Casimir bounds for spins 1/2 on a heptagonal trapezohedron

All 16 sites have spin s = 1/2. H = Σ J Sᵢ·Sⱼ over 28 bonds:
J = 2 on 1–2, 1–14, 2–3, 3–4, 4–5, 5–6, 6–7, 7–8, 8–9, 9–10, 10–11, 11–12, 12–13, 13–14
J = −1 on 1–15, 2–16, 3–15, 4–16, 5–15, 6–16, 7–15, 8–16, 9–15, 10–16, 11–15, 12–16, 13–15, 14–16
Bound E₀, the lowest of its 65,536 energies, by splitting H into solvable pieces.

Bounds are rounded outwards (lower ones down, upper ones up). Gaps, the slack and its shares come from the printed numbers.

If H is a sum of pieces, E₀ is at least the sum of their lowest eigenvalues. S(A) sums the spins on the sites A, so S(A)² = Σ s(s+1) + 2Σ Sᵢ·Sⱼ. Two such spins of sizes a and b, coupled to c (written a ⊗ b → c), have S(A)·S(B) = [c(c+1) − a(a+1) − b(b+1)]/2. Images are under the 28 symmetries generated by (2 14)(3 13)(4 12)(5 11)(6 10)(7 9) and (1 2 3 4 5 6 7 8 9 10 11 12 13 14)(15 16).

Minimizing each bond, E₀ ≥ −14×2×(1/2)×(1/2 + 1) − 14×(1/2)×(1/2) = −24.5. That would need S₁·S(2,14) = −2×0.75 = −1.5, below its minimum −1.

A star is a site with some of its neighbours. A linear program shares the couplings among stars:
  S₁·S(2,14) ≥ −(1/2)×(1 + 1) = −1 [14 images]
  −S₁·S₁₅ ≥ −(1/2)×(1/2) = −0.25 [14 images]
Pairs in several pieces get their full J: 2×1 = 2 on 1–2 (and pairs equivalent by symmetry). So E₀ ≥ −14×1 − 14×0.25 = −17.5. Bicliques such as S(1,3)·S(2,15) gain nothing.

Any state's mean energy bounds E₀ from above. A collinear state with 2, 4, 6, 8, 10, 12, 14, 16 down satisfies every bond and gives −14×0.5 − 14×0.25 = −10.5. In a coupled state Sᵢ acts as gᵢS(A) (projection theorem), with g = 1 at first. Joining A to B adds the energy K times the product S(A)·S(B), where K = Σ J gᵢgⱼ over the bonds between them:
  Align S(2,4) to 1: g = 1/2.
  Align S(5,7) to 1: g = 1/2.
  Align S(8,10) to 1: g = 1/2.
  Align S(11,13) to 1: g = 1/2.
  Align S(14,16) to 1: g = 1/2, inner bonds −1×0.25 = −0.25.
  S(2,4) with S₃, 1 ⊗ 1/2 → 1/2: product (0.75 − 2 − 0.75)/2 = −1, K = 2×2×(1/2) = 2, energy −2; g scales by (2 − 1)/0.75 = 4/3 and −1/3.
  S(5,7) with S₆, 1 ⊗ 1/2 → 1/2: product (0.75 − 2 − 0.75)/2 = −1, K = 2×2×(1/2) = 2, energy −2; g scales by (2 − 1)/0.75 = 4/3 and −1/3.
  S(8,10) with S₉, 1 ⊗ 1/2 → 1/2: product (0.75 − 2 − 0.75)/2 = −1, K = 2×2×(1/2) = 2, energy −2; g scales by (2 − 1)/0.75 = 4/3 and −1/3.
  S(2,3,4) with S(14,16), 1/2 ⊗ 1 → 3/2: product (3.75 − 0.75 − 2)/2 = 0.5, K = −2×1×(1/2)×(2/3) = −2/3, energy −1/3; g scales by (0.75 + 0.5)/3.75 = 1/3 and 2/3.
  S₁ with S(2,3,4,14,16), 1/2 ⊗ 3/2 → 1: product (2 − 0.75 − 3.75)/2 = −1.25, K = 2×(2/9) + 2×(1/3) = 10/9, energy −25/18; g scales by (0.75 − 1.25)/2 = −1/4 and 5/4.
  S(11,13) with S₁₂, 1 ⊗ 1/2 → 1/2: product (0.75 − 2 − 0.75)/2 = −1, K = 2×2×(1/2) = 2, energy −2; g scales by (2 − 1)/0.75 = 4/3 and −1/3.
  S(1,2,3,4,14,16) with S(8,9,10), 1 ⊗ 1/2 → 3/2: product (3.75 − 2 − 0.75)/2 = 0.5, K = −2×1×(5/12)×(2/3) = −5/9, energy −5/18; g scales by (2 + 0.5)/3.75 = 2/3 and 1/3.
  S(11,12,13) with S₁₅, 1/2 ⊗ 1/2 → 1: product (2 − 0.75 − 0.75)/2 = 0.25, K = −2×1×(2/3) = −4/3, energy −1/3; g scales by 1/2 and 1/2.
  S(1,2,3,4,8,9,10,14,16) with S(5,6,7), 3/2 ⊗ 1/2 → 1: product (2 − 3.75 − 0.75)/2 = −1.25, K = 2×(5/27)×(2/3) + 2×(2/9)×(2/3) − 1×(−1/3)×(5/18) = 103/162, energy −515/648; g scales by (3.75 − 1.25)/2 = 5/4 and −1/4.
  S(1…10,14,16) with S(11,12,13,15), 1 ⊗ 1 → 0: product (0 − 2 − 2)/2 = −2, K = −1×(−5/24)×(1/2) − 1×(−25/216)×(1/2) − 2×1×(−1/6)×(1/2) − 1×(−5/36)×(1/2) + 2×(5/18)×(1/3) + 2×(1/3)×(25/72) − 1×(−1/6)×(25/72) = 377/432, energy −377/216.
So E₀ ≤ −0.25 − 4×2 − 2×1/3 − 25/18 − 5/18 − 515/648 − 377/216 = −1063/81, with S = 0.

method | certified E₀ | relative gap to −15.067
28 bonds | ≥ −24.500 | 63%
+ 296 stars | ≥ −17.500 | 16%
+ 14 bicliques | ≥ −17.500 | 16%
+ mixtures of S(A)², S(B)², S(A)·S(B) on pairs, ≤ 6 connected sites, stars or bicliques (0.1 s) | ≥ −17.500 | 16%
SDP, ⟨O†O⟩ ≥ 0 for O linear in the spins (10 moments, <0.1 s) | ≥ −31.501 | 109%
SDP, O quadratic (250 moments, 0.5 s) | ≥ −15.163 | 0.64%
collinear | ≤ −10.500 | 30%
coupled | ≤ −13.123 | 13%
matrix-product state (70 multiplets kept, S = 0, 1 s) | ≤ −15.067 | 0

Uncertified ⟨Sᵢ·Sⱼ⟩, averaged over images, in the matrix-product state (coupled state in brackets): −0.434 (−0.389) on 1–2, 0.209 (0.159) on 1–15. The last split's slack, −15.067 + 17.5 = 2.433, divides among its pieces by how far their means in that state (from unrounded correlations) exceed their minima:
piece | mean | minimum | share with images
S₁·S(2,14) | −0.867 | −1 | 77%
−S₁·S₁₅ | −0.209 | −0.25 | 24%
Rounding makes the shares total 101%.